Where the heavier nuclei go in HeH₄⁵⁺ as a piece of the triangular lattice

Sites 1–5 are fixed in the xy plane at (0,2), (1,1), (1,3), (2,0) and (2,4), with x in units of 0.35 and y in units of 0.35√3. Arrangement I has He on 1; II has He on 2; III has He on 4. The other sites hold protons. An electron in ℝ³ has H = −½Δ − Σ Zᵢ/rᵢ in atomic units, Zᵢ being the 5 charges and rᵢ its distances to them. How do I, II and III rank by the ground energy E, and by E + U with the nuclear repulsion U?

Bounds are rounded outwards (lower ones down, upper ones up). Differences and the percentage come from the printed bounds.

First, each one's point group, its repulsion, and the upper bound from an atomic orbital exp(−Zᵢrᵢ) on the best site:
I (C₂v): U = 6/0.7 + 1/√1.47 + 4/1.4 + 2/√3.43 + 1/√5.88 is in [13.7456, 13.7457]. Site 1 feels the potential 2/0.7 + 2/1.4 ≈ 4.29, and gives E ≤ −5.84.
II (Cs): U = 6/0.7 + 2/√1.47 + 2/1.4 + 3/√3.43 + 1/√5.88 is in [13.6818, 13.6819]. Site 2 feels the potential 2/0.7 + 1/1.21 + 1/1.85 ≈ 4.22, and gives E ≤ −5.78.
III (Cs): U = 5/0.7 + 1/√1.47 + 3/1.4 + 3/√3.43 + 2/√5.88 is in [12.5551, 12.5552]. Site 4 feels the potential 1/0.7 + 1/1.4 + 1/1.85 + 1/2.42 ≈ 3.10, and gives E ≤ −4.87.

By Lieb's monotonicity theorem, E can't fall if none of the 10 distances shrinks. No matching of equal nuclei does that for any two of I, II and III.

Write E = −k²/2. Relative to −½Δ + k²/2, each k/rᵢ has the eigenvalue 1/n on the nth shell of Sturmians (hydrogen orbitals with exponent k) about its site. Raising these to 1/(N+1) past shell N can only strengthen the attraction, and dropping them only weaken it, so finite matrices enclose E (Birman–Schwinger). The table has these enclosures, and how many of the 3 pairs they order.
N | I | II | III | by E | by E+U | time
2 | [−6.73, −4.90] | [−6.69, −4.81] | [−6.28, −4.24] | 0 | 0 | 90 ms
4 | [−6.27, −5.99] | [−6.18, −5.85] | [−5.60, −5.24] | 2 | 2 | 0.1 s
6 | [−6.215, −6.141] | [−6.117, −6.025] | [−5.53, −5.42] | 3 | 2 | 0.2 s
8 | [−6.202, −6.170] | [−6.102, −6.063] | [−5.503, −5.460] | 3 | 3 | 0.6 s
11 | [−6.196, −6.182] | [−6.094, −6.078] | [−5.494, −5.476] | 3 | 3 | 4.9 s

With the best bounds above, the differences in E are II − I in [0.088, 0.118] and III − II in [0.584, 0.618]. So I < II < III. The widest enclosure is 2.6% of the least difference between I and III, 0.688. The differences in E + U are I − III in [0.470, 0.503] and II − I in [0.024, 0.055]. So III < I < II. I beats II although its nuclei repel more.